Relaxation rate of a birth–death process with cooperatively repressed production

A count n = 0, 1, 2, … rises by one at rate b(n) = 4n + 20/(n² + 4) (division + cooperatively repressed production) and falls by one at rate d(n) = 2n + 0.5n(n − 1) + 0.05n(n − 1)(n − 2) (decay + pairwise competition + three-body loss). Bound the generator's gap Δ, with no cut-off on n.

Bounds are rounded outwards (lower ones down, upper ones up), and the constant B in Hardy's inequality is rounded up. Percentages come from the printed bounds.

For any observable f, the differences f(n+1) − f(n) decay under a tridiagonal matrix whose row n is −d(n), a(n) = b(n) + d(n+1), −b(n+1). Constants drop out, so its lowest level is Δ. A positive trial vector with successive ratios v(n) gives Chen's Barta-type bound Δ ≥ inf κ(n), κ = a(n) − d(n)/v(n−1) − b(n+1)v(n).
With v = 1, κ = (3n⁶ + 23n⁵ + 21n⁴ + 97n³ − 164n² + 820n − 400)/[20(n² + 2n + 5)(n² + 4)], and runs −1, 0.5, 82/65, 2.44, 4.11, 359/58, …. Its least value is at n = 0, and gives no bound.

From π(n+1)/π(n) = b(n)/d(n+1), the equilibrium π runs 0.0442, 0.1104, 0.1767, 0.1995, 0.1777, 0.1313, 0.0823, 0.0443, 0.0207, 0.0084, 0.0030, …, with median 3. Hardy's inequality gives Δ ≥ 1/(4B), where B is the largest product of a tail's probability and the resistance Σ1/(πb) between it and the median. From the unrounded π, the largest on each side are 0.04417 × 6.198 for n ≤ 0 and 0.2915 × 0.7013 for n ≥ 5. So Δ ≥ 1/(4 × 0.274) ≥ 0.912.

To force κ ≥ x, take p(n) = b(n+1)v(n) from the pivots p(n) = a(n) − x − b(n)d(n)/p(n−1). Long values of b, d and a are shown to five digits, but used unrounded:
n | b | d | a | p at x = 2.84, rounded down | at 2.85, up
0 | 5 | 0 | 7 | 4.16 | 4.15
1 | 8 | 2 | 13 | 6.313 | 6.295
2 | 10.5 | 5 | 19.8 | 8.643 | 8.611
3 | 176/13 | 9.3 | 1868/65 | 11.33 | 11.27
4 | 17 | 15.2 | 40 | 14.35 | 14.23
5 | 600/29 | 23 | 1557/29 | 17.68 | 17.4
6 | 24.5 | 33 | 70 | 21.43 | 20.69
7 | 1504/53 | 45.5 | 89.177 | 26.08 | 23.93
8 | 549/17 | 60.8 | 9477/85 | 33.36 | 26.6
9 | 616/17 | 79.2 | 2333/17 | 48.36 | 26.5
10 | 1045/26 | 101 | 2167/13 | – | 10.66
11 | 44.16 | 126.5 | 200.16 | – | −326.7
As p(9) ≥ b(10), continue with v = 1. Then κ(10 + j) − 2.84 ≥ (15j⁶ + 1015j⁵ + 28071j⁴ + 407757j³ + 3286734j² + 13943408j + 24300000)/[100(j² + 20j + 104)(j² + 22j + 125)] ≥ 0, so Δ ≥ 2.84. The pivot −326.7 shows that a finite block has a level at or below 2.85, so Δ ≤ 2.85.

The same two tests, with x optimized:
pivots kept | tail v | Δ ≥ | Δ ≤ | width over the best upper bound | seconds
2 | 1 | 0.160 | 5.01 | 170% | 0.2
4 | 1 | 1.46 | 3.61 | 76% | 0.2
6 | 1 | 2.52 | 3.08 | 20% | 0.2
8 | 1 | 2.811 | 2.895 | 3.0% | 0.2
10 | 1 | 2.8445 | 2.8533 | 0.31% | 0.2
12 | 1 | 2.84717 | 2.84777 | 0.021% | 0.2
14 | 1 | 2.84731 | 2.84735 | 0.0014% | 0.2

So 2.84731 ≤ Δ ≤ 2.84735, a width of 0.0014% of the upper bound. Hardy reaches 32% of that bound. The test function n has ⟨b⟩/Var n ≈ 15.8/3.96, about 1.40 times that bound (uncertified).